Ising trimerized chain, with J₁, J₂, J₃, J₄, J₅ and h

Each cell of an infinite trimerized chain has spins a, b and c, each ±1. A prime marks a spin of the previous cell. The energy is the sum over cells of w = J₁(ab + bc) + J₂ac′ + J₃ac + J₄(aa′ + bb′ + cc′) + J₅abc − h(a + b + c). Bound the least energy per cell, E₀, over all sequences, for (J₁, J₂, J₃, J₄, J₅, h) = (3, −2, 2, 2, 1, 5), (5, 1, 1, 5, 2, 3) and (1, −1, 1, 2, −1, 2).

A sequence is a walk v → v′ on 8 states, the last cell, and w(x) is the cost of appending x. For any function u, u(v′) − u(v) telescopes, so E₀ ≥ min [w + u(v′) − u(v)] over all steps. Any cycle's mean cost is an upper bound, and the best u reaches the minimum mean cycle.

For (3, −2, 2, 2, 1, 5), no step is cheaper than appending −++ to +−−, so E₀ ≥ −2 − 2 − 6 − 1 − 5 = −16. Let fₖ(v) = min [w + fₖ₋₁(v′)], with f₀ = 0, be the least cost of k steps from v.

v | w(+++) | w(++−) | w(+−+) | w(+−−) | w(−++) | w(−+−) | w(−−+) | w(−−−) | f₁ | f₂ | f₃ | f₄
+++ | −2 | −8 | −10 | 0 | −4 | 2 | 4 | 18 | −10 | −22 | −34 | −48
++− | −2 | 0 | −10 | 8 | −12 | 2 | −4 | 18 | −12 | −26 | −38 | −50
+−+ | −6 | −12 | −6 | 4 | −8 | −2 | 8 | 22 | −12 | −24 | −38 | −50
+−− | −6 | −4 | −6 | 12 | −16 | −2 | 0 | 22 | −16 | −30 | −42 | −54
−++ | −6 | −12 | −14 | −4 | 0 | 6 | 8 | 22 | −14 | −26 | −38 | −52
−+− | −6 | −4 | −14 | 4 | −8 | 6 | 0 | 22 | −14 | −26 | −38 | −52
−−+ | −10 | −16 | −10 | 0 | −4 | 2 | 12 | 26 | −16 | −28 | −42 | −54
−−− | −10 | −8 | −10 | 8 | −12 | 2 | 4 | 26 | −12 | −26 | −38 | −50

Cutting the walk into free pieces of k steps gives E₀ ≥ min fₖ/k = −16, −15, −14, −27/2. Karp's algorithm finds the cycle (++− −++ +−+), which gives E₀ ≤ −38/3, leaving gaps of 8.6%, 6.0%, 3.4%, 2.2%. Gaps are relative to the full range of the energy per cell, from the minimum to the maximum mean cycle, 116/3. Take u = min [fₖ + (38/3)k] over k = 0 to 4. Then no excess Δ = w + u(v′) − u(v) + 38/3 is negative:

v | u | Δ(+++) | Δ(++−) | Δ(+−+) | Δ(+−−) | Δ(−++) | Δ(−+−) | Δ(−−+) | Δ(−−−)
+++ | 0 | 32/3 | 4 | 8/3 | 8 | 22/3 | 40/3 | 38/3 | 30
++− | −2/3 | 34/3 | 38/3 | 10/3 | 50/3 | 0 | 14 | 16/3 | 92/3
+−+ | 0 | 20/3 | 0 | 20/3 | 12 | 10/3 | 28/3 | 50/3 | 34
+−− | −14/3 | 34/3 | 38/3 | 34/3 | 74/3 | 0 | 14 | 40/3 | 116/3
−++ | −4/3 | 8 | 4/3 | 0 | 16/3 | 38/3 | 56/3 | 18 | 106/3
−+− | −4/3 | 8 | 28/3 | 0 | 40/3 | 14/3 | 56/3 | 10 | 106/3
−−+ | −4 | 20/3 | 0 | 20/3 | 12 | 34/3 | 52/3 | 74/3 | 42
−−− | −2/3 | 10/3 | 14/3 | 10/3 | 50/3 | 0 | 14 | 40/3 | 116/3

Δ vanishes along +−+ → ++− → −++ → +−+, which repeats (++− −++ +−+), so E₀ = (3J₂ − 2J₁ − J₃ − 3J₄ − 3J₅ − 3h)/3 = −38/3. No other cycle ties. A cheapest fault, …(++− −++ +−+) ++− −++ ++− −++ +−+ (++− −++ +−+)…, pays 4/3 on −++ → ++−. Now vary h ≥ 0 alone. As E₀ is concave, certificates at the crossings and limits (not shown) prove the whole table.

a ground state | E₀ | range
(++− −−+) | −10 | 0 ≤ h ≤ 7/3
(++− −++ +−+) | (−23 − 3h)/3 | 7/3 ≤ h ≤ 29/3
(+++ +−+) | 2 − 2h | 29/3 ≤ h ≤ 11
(+++) | 13 − 3h | h ≥ 11

For (5, 1, 1, 5, 2, 3), no step is cheaper than appending +−+ to −+−, so E₀ ≥ −10 − 1 + 1 − 15 − 2 − 3 = −30.

v | w(+++) | w(++−) | w(+−+) | w(+−−) | w(−++) | w(−+−) | w(−−+) | w(−−−) | f₁ | f₂ | f₃ | f₄
+++ | 20 | 0 | −8 | 0 | −2 | −10 | −2 | 2 | −10 | −40 | −60 | −90
++− | 8 | 8 | −20 | 8 | −10 | 2 | −10 | 14 | −20 | −40 | −70 | −90
+−+ | 10 | −10 | 2 | 10 | −12 | −20 | 8 | 12 | −20 | −50 | −70 | −100
+−− | −2 | −2 | −10 | 18 | −20 | −8 | 0 | 24 | −20 | −38 | −60 | −88
−++ | 10 | −10 | −18 | −10 | 8 | 0 | 8 | 12 | −18 | −38 | −68 | −88
−+− | −2 | −2 | −30 | −2 | 0 | 12 | 0 | 24 | −30 | −50 | −80 | −100
−−+ | 0 | −20 | −8 | 0 | −2 | −10 | 18 | 22 | −20 | −40 | −60 | −90
−−− | −12 | −12 | −20 | 8 | −10 | 2 | 10 | 34 | −20 | −40 | −70 | −90

So E₀ ≥ min fₖ/k = −30, −25, −80/3, −25. Karp's algorithm finds the cycle (+−+ −+−), which gives E₀ ≤ −25, leaving gaps of 8.5%, 0, 2.8%, 0. Gaps are relative to the full range, 59. Take u = min [fₖ + 25k] over k = 0 to 4. Then no excess Δ = w + u(v′) − u(v) + 25 is negative:

v | u | Δ(+++) | Δ(++−) | Δ(+−+) | Δ(+−−) | Δ(−++) | Δ(−+−) | Δ(−−+) | Δ(−−−)
+++ | 0 | 45 | 25 | 17 | 25 | 23 | 10 | 23 | 27
++− | 0 | 33 | 33 | 5 | 33 | 15 | 22 | 15 | 39
+−+ | 0 | 35 | 15 | 27 | 35 | 13 | 0 | 33 | 37
+−− | 0 | 23 | 23 | 15 | 43 | 5 | 12 | 25 | 49
−++ | 0 | 35 | 15 | 7 | 15 | 33 | 20 | 33 | 37
−+− | −5 | 28 | 28 | 0 | 28 | 30 | 37 | 30 | 54
−−+ | 0 | 25 | 5 | 17 | 25 | 23 | 10 | 43 | 47
−−− | 0 | 13 | 13 | 5 | 33 | 15 | 22 | 35 | 59

Δ vanishes along −+− → +−+ → −+−, which repeats (+−+ −+−), so E₀ = J₃ − 2J₁ − J₂ − 3J₄ = −25. No other cycle ties. A cheapest fault, …(+−+ −+−) +−+ ++− +−+ −+− (+−+ −+−)…, pays 15 on +−+ → ++− and 5 on ++− → +−+, or 20 in all. Now vary h ≥ 0 alone.

a ground state | E₀ | range
(+−+ −+−) | −25 | 0 ≤ h ≤ 13
(++− +−+) | −12 − h | 13 ≤ h ≤ 19
(+++ +−+) | 7 − 2h | 19 ≤ h ≤ 22
(+++) | 29 − 3h | h ≥ 22

For (1, −1, 1, 2, −1, 2), no step is cheaper than appending −++ to +−−, so E₀ ≥ −1 − 1 − 6 + 1 − 2 = −9.

v | w(+++) | w(++−) | w(+−+) | w(+−−) | w(−++) | w(−+−) | w(−−+) | w(−−−) | f₁ | f₂ | f₃ | f₄
+++ | 1 | −1 | −1 | −3 | 1 | −1 | −1 | 5 | −3 | −12 | −19 | −28
++− | −1 | 5 | −3 | 3 | −5 | 1 | −7 | 7 | −7 | −16 | −23 | −32
+−+ | −3 | −5 | 3 | 1 | −3 | −5 | 3 | 9 | −5 | −12 | −21 | −28
+−− | −5 | 1 | 1 | 7 | −9 | −3 | −3 | 11 | −9 | −16 | −25 | −32
−++ | −3 | −5 | −5 | −7 | 5 | 3 | 3 | 9 | −7 | −16 | −23 | −32
−+− | −5 | 1 | −7 | −1 | −1 | 5 | −3 | 11 | −7 | −12 | −19 | −28
−−+ | −7 | −9 | −1 | −3 | 1 | −1 | 7 | 13 | −9 | −16 | −25 | −32
−−− | −9 | −3 | −3 | 3 | −5 | 1 | 1 | 15 | −9 | −12 | −21 | −28

So E₀ ≥ min fₖ/k = −9, −8, −25/3, −8. Karp's algorithm finds the cycle (++− −−+), which gives E₀ ≤ −8, leaving gaps of 4.3%, 0, 1.4%, 0. Gaps are relative to the full range, 23. Take u = min [fₖ + 8k] over k = 0 to 4. Then no excess Δ = w + u(v′) − u(v) + 8 is negative:

v | u | Δ(+++) | Δ(++−) | Δ(+−+) | Δ(+−−) | Δ(−++) | Δ(−+−) | Δ(−−+) | Δ(−−−)
+++ | 0 | 9 | 7 | 7 | 4 | 9 | 7 | 6 | 12
++− | 0 | 7 | 13 | 5 | 10 | 3 | 9 | 0 | 14
+−+ | 0 | 5 | 3 | 11 | 8 | 5 | 3 | 10 | 16
+−− | −1 | 4 | 10 | 10 | 15 | 0 | 6 | 5 | 19
−++ | 0 | 5 | 3 | 3 | 0 | 13 | 11 | 10 | 16
−+− | 0 | 3 | 9 | 1 | 6 | 7 | 13 | 4 | 18
−−+ | −1 | 2 | 0 | 8 | 5 | 10 | 8 | 15 | 21
−−− | −1 | 0 | 6 | 6 | 11 | 4 | 10 | 9 | 23

Δ vanishes along −−+ → ++− → −−+, which repeats (++− −−+), so E₀ = J₂ − J₃ − 3J₄ = −8. The only other such cycle, (+−− −++), shares no state with it, so there is no residual entropy. Now vary h ≥ 0 alone.

a ground state | E₀ | range
(++− −−+) | −8 | 0 ≤ h ≤ 5
(+++) | 7 − 3h | h ≥ 5